Particular solutions in a convex pentagon

The vertices are A(0, 0), B(7, 0), C(7, 4), D(4, 5) and E(0, 3), anticlockwise. Enclose the lowest eigenvalues of the continuum −∇² with hard walls.

Bounds are rounded outwards (lower ones down, upper ones up), and the relative error ε is rounded up.

In polar coordinates about a corner, with θ = 0 on the next side and continuous across the polygon, write [ν] = J_ν(0.845r) sin νθ. If ν is a multiple of 180°/angle, this vanishes on both adjacent sides. The sum u of the terms below solves −∇²u = 0.845²u exactly, and is fitted to be small on the walls. Every fit starts from an accurate finite-element estimate of the level.

corner | angle | terms | r, θ at (4, 2.5) | value there
A | 90° | −4.11[2] + 0.87[4] − 0.18[6] | 4.717, 32.0° | −1.165
B | 90° | −6.55[2] + 0.54[4] | 3.905, 50.2° | −3.113
C | 108.43° | 2.89[1.660] + 5.47[3.320] − 7.05[4.980] | 3.354, 45.0° | 2.180
D | 135° | 1.66[4/3] + 0.85[8/3] − 2.85[4] − 0.63[16/3] | 2.500, 63.4° | 1.037
E | 116.57° | 1.27[1.544] − 5.34[3.088] − 4.55[4.633] | 4.031, 82.9° | 2.054

side | u at its midpoint, corner by corner | proved bound on its size along the side
AB | −0.7879 + 0.9384 − 0.1528 = −0.0023 | 0.0048
BC | 0.8012 − 0.6712 − 0.1272 = 0.0028 | 0.011
CD | 1.1395 − 1.2766 + 0.1403 = 0.0032 | 0.013
DE | −1.5687 + 0.4830 + 1.0860 = 0.0003 | 0.0058
EA | 0.5351 + 0.2335 − 0.7681 = 0.0005 | 0.0059

On the disc of radius 2.2 about (4, 2.5), the angular mean of u is 0.993 J₀(0.845r), whose square integrates to 0.993²π×2.2²(J₀² + J₁²), with J₀ = 0.306 and J₁ = 0.582 at the rim. So ‖u‖ ≥ 2.54. Then ε = (wall maximum)√area/‖u‖ ≤ 0.013√29.5/2.54 ≤ 0.028, and Moler–Payne puts a level between 0.845²/(1 ± ε), in [0.694, 0.735]. It is λ₁, since finite elements prove λ₂ ≥ 1.38. Longer sums, with the wavenumber refitted, give:

terms | relative error ε | lower | upper | time
16 | 0.0077 | 0.708 | 0.720 | 0.1 s
24 | 9.2×10⁻⁵ | 0.71377 | 0.71391 | 0.2 s
32 | 1.7×10⁻⁶ | 0.7138355 | 0.7138381 | 0.3 s
40 | 3.2×10⁻⁷ | 0.71383656 | 0.71383703 | 0.3 s

With one corner left out and all 32 terms placed at the others, ε is 0.017 without D (ν = 4/3), 0.0056 without E (ν = 1.544), 0.0041 without C (ν = 1.660), 0.00022 without B (ν = 2) and 2.4×10⁻⁵ without A (ν = 2).

Higher levels are enclosed in the same way, and numbered by finite-element bounds on their neighbours.

level | the one before ≤ | the next ≥ | ε, 40 terms | enclosure
2 | 0.714 | 2.09 | 2.8×10⁻⁶ | 1.3964650 to 1.3964729
3 | 1.40 | 2.40 | 2.7×10⁻⁶ | 2.121031 to 2.121044
4 | 2.13 | 3.07 | 7.0×10⁻⁶ | 2.430888 to 2.430923